Relaxation rate of a birth–death process with saturable gain

A count n = 0, 1, 2, … rises by one at rate b(n) = n + 16(n + 1)/(n + 2) (division + saturable gain) and falls by one at rate d(n) = 4n (decay). Bound the generator's gap Δ, with no cut-off on n.

Bounds are rounded outwards (lower ones down, upper ones up), and the constant B in Hardy's inequality is rounded up. Percentages come from the printed bounds.

For any observable f, the differences f(n+1) − f(n) decay under a tridiagonal matrix whose row n is −d(n), a(n) = b(n) + d(n+1), −b(n+1). Constants drop out, so its lowest level is Δ. A positive trial vector with successive ratios v(n) gives Chen's Barta-type bound Δ ≥ inf κ(n), κ = a(n) − d(n)/v(n−1) − b(n+1)v(n).
With v = 1, κ = (3n² + 15n + 2)/[(n + 2)(n + 3)], and runs 1/3, 5/3, 2.2, 37/15, 55/21, 19/7, …. Its least value is at n = 0, so Δ ≥ 1/3.

From π(n+1)/π(n) = b(n)/d(n+1), the equilibrium π runs 0.045, 0.091, 0.132, 0.154, 0.152, 0.132, 0.103, 0.073, 0.049, 0.030, 0.018, 0.010, 0.0054, 0.0028, …, with median 4. Hardy's inequality gives Δ ≥ 1/(4B), where B is the largest product of a tail's probability and the resistance Σ1/(πb) between it and the median. From the unrounded π, the largest on each side are 0.1359 × 1.898 for n ≤ 1 and 0.1911 × 1.271 for n ≥ 7. So Δ ≥ 1/(4 × 0.258) ≥ 0.968.

To force κ ≥ x, take p(n) = b(n+1)v(n) from the pivots p(n) = a(n) − x − b(n)d(n)/p(n−1):
n | b | d | a | p at x = 2.46, rounded down | at 2.47, up
0 | 8 | 0 | 12 | 9.54 | 9.53
1 | 35/3 | 4 | 59/3 | 12.314 | 12.3
2 | 14 | 8 | 26 | 14.444 | 14.425
3 | 15.8 | 12 | 31.8 | 16.213 | 16.187
4 | 52/3 | 16 | 112/3 | 17.767 | 17.731
5 | 131/7 | 20 | 299/7 | 19.187 | 19.136
6 | 20 | 24 | 48 | 20.523 | 20.447
7 | 191/9 | 28 | 479/9 | 21.808 | 21.691
8 | 22.4 | 32 | 58.4 | 23.071 | 22.885
9 | 259/11 | 36 | 699/11 | 24.345 | 24.037
10 | 74/3 | 40 | 206/3 | 25.678 | 25.149
11 | 335/13 | 44 | 959/13 | 27.152 | 26.215
12 | 188/7 | 48 | 552/7 | – | 27.212
13 | 419/15 | 52 | 1259/15 | – | 28.085
14 | 29 | 56 | 89 | – | 28.706
15 | 511/17 | 60 | 1599/17 | – | 28.762
16 | 280/9 | 64 | 892/9 | – | 27.414
17 | 611/19 | 68 | 1979/19 | – | 21.921
18 | 33.2 | 72 | 109.2 | – | −2.3161
As p(11) ≥ b(12), continue with v = 1. Then κ(12 + j) − 2.46 ≥ (27j² + 783j + 4870)/[50(j + 14)(j + 15)] ≥ 0, so Δ ≥ 2.46. The pivot −2.3161 shows that a finite block has a level at or below 2.47, so Δ ≤ 2.47.

The same two tests, with x optimized:
pivots kept | tail v | Δ ≥ | Δ ≤ | width over the best upper bound | seconds
3 | 1 | 1.78 | 6.12 | 176% | 0.06
7 | 1 | 2.375 | 3.33 | 39% | 0.06
10 | 1 | 2.450 | 2.73 | 11% | 0.06
14 | 1 | 2.4670 | 2.500 | 1.3% | 0.07
17 | 1 | 2.46816 | 2.4729 | 0.19% | 0.07
21 | 1 | 2.46828 | 2.46852 | 0.0097% | 0.07
24 | 1 | 2.46828 | 2.46831 | 0.0012% | 0.06

So 2.46828 ≤ Δ ≤ 2.46831, a width of 0.0012% of the upper bound. Hardy reaches 39% of that bound, and v = 1 reaches 14%. The test function n has ⟨b⟩/Var n ≈ 17.2/6.88, about 1.01 times that bound (uncertified).